Three polarized electrons on a sphere around a monopole

Three polarized electrons move on a continuous sphere of radius R = 0.5 bohr, pierced evenly by seven flux quanta (all Landau levels, no Zeeman term). In units of R and ħ²/mR², and with kinetic momenta π, H = Σ½πᵢ² + ΣV over three pairs, with V = 0.5/r along the chord r. E is the lowest level with L = 7/2.

Bounds are rounded outwards (lower ones down, upper ones up). Gaps come from the printed numbers.

Shells l = 7/2, 9/2, 11/2, 13/2, … have energies 1.75, 6.25, 11.75, 18.25, … This symmetry first occurs in the configuration (7/2)³, and has 1, 3, 4, 3, 1, 7, 2, … multiplets at kinetic energies 5.25, 9.75, 14.25, 15.25, 18.75, 19.75, 21.75, … So r ≤ 2 gives E ≥ 5.25 + 3 × 0.25 = 6.

In Legendre polynomials 1/r = ΣPₖ and r = 4/3 − (4/5)P₁ − (4/21)P₂ − (4/45)P₃ − (4/77)P₄ − … By exchange symmetry and angular momentum J, that state and the first of some other symmetries have these numbers of pairs.
pair | J | ⟨1/r⟩ = ⟨P₀⟩ + ⟨P₁⟩ + … | ⟨r⟩ | L = 7/2 | L = 5/2 | L = 9/2 | L = 3/2
(7/2)², antisymmetric | 0 | 1 − 7/9 + 7/15 − 7/33 + 7/99 + … = 8/15 | 32/17 | 3/4 | 0 | 0 | 0
(7/2)², antisymmetric | 2 | 1 − 17/27 + 49/225 − 1/99 − 7/297 + … ≈ 0.56218 | 1.7974 | 5/12 | 11/6 | 13/42 | 9/14
(7/2)², antisymmetric | 4 | 1 − 23/81 − 7/45 + 101/1089 + 7/891 + … ≈ 0.65303 | 1.5817 | 3/4 | 2/11 | 150/77 | 33/14
(7/2)², antisymmetric | 6 | 1 + 7/27 − 7/45 − 119/1089 − 7/297 + … ≈ 0.96878 | 1.1666 | 13/12 | 65/66 | 49/66 | 0
For L = 7/2, first order is 5.25 + 0.5 × (0.4000 + 0.2342 + 0.4898 + 1.0495), so E ≤ 6.337. Bazley's V ≥ Π(ΠV⁻¹Π)⁻¹Π, with Π projecting on this configuration, puts 1/⟨r⟩ for ⟨1/r⟩, giving 5.25 + 0.5 × (0.3984 + 0.2318 + 0.4742 + 0.9286) ≈ 6.267. The untouched levels start at 9.75, so E ≥ 6.266.

Projecting V + c on all products under a kinetic cut leaves the others above cut − 3c. For example 1/(V + 15.3) ≈ 0.0634 − 0.00180P₁ − 0.00167P₂ − 0.00155P₃ − … Against Rayleigh–Ritz there, relative to the Coulomb shift 1.08:
cut | multiplets | c | lower | upper | gap | time
14.25 | 4 | 2.6 | 6.3257 | 6.3331 | 0.69% | 40 ms
19.75 | 12 | 4.4 | 6.3289 | 6.3318 | 0.27% | 50 ms
26.25 | 29 | 6.6 | 6.3301 | 6.3314 | 0.12% | 0.13 s
37.75 | 65 | 10.4 | 6.33063 | 6.33119 | 0.052% | 0.66 s
52.25 | 132 | 15.3 | 6.33086 | 6.33113 | 0.025% | 2.1 s
At the last cut c = 0 would give 6.32881. Altogether 6.33086 ≤ E ≤ 6.33113. In the trial state's main configurations, the projected (and trial) state has weight 0.999 (0.999) in (7/2)³, and its pairs average P₁ ≈ −0.266 (−0.266), P₂ ≈ 0.047 (0.047) and P₃ ≈ −0.070 (−0.070).

The same method encloses those other symmetries' lowest levels.
symmetry | first in | first order | lowest level | against E
L = 5/2 | (7/2)³ | 5.25 + 0.5 × (1.0307 + 0.1187 + 0.9541) ≈ 6.302 | [6.29615, 6.29652] | 0.03434 to 0.03498 below
L = 9/2 | (7/2)³ | 5.25 + 0.5 × (0.1740 + 1.2721 + 0.7192) ≈ 6.333 | [6.32687, 6.32715] | 0.00371 to 0.00426 below
L = 3/2 | (7/2)³ | 5.25 + 0.5 × (0.3614 + 1.5393) ≈ 6.200 | [6.19964, 6.19966] | 0.13120 to 0.13149 below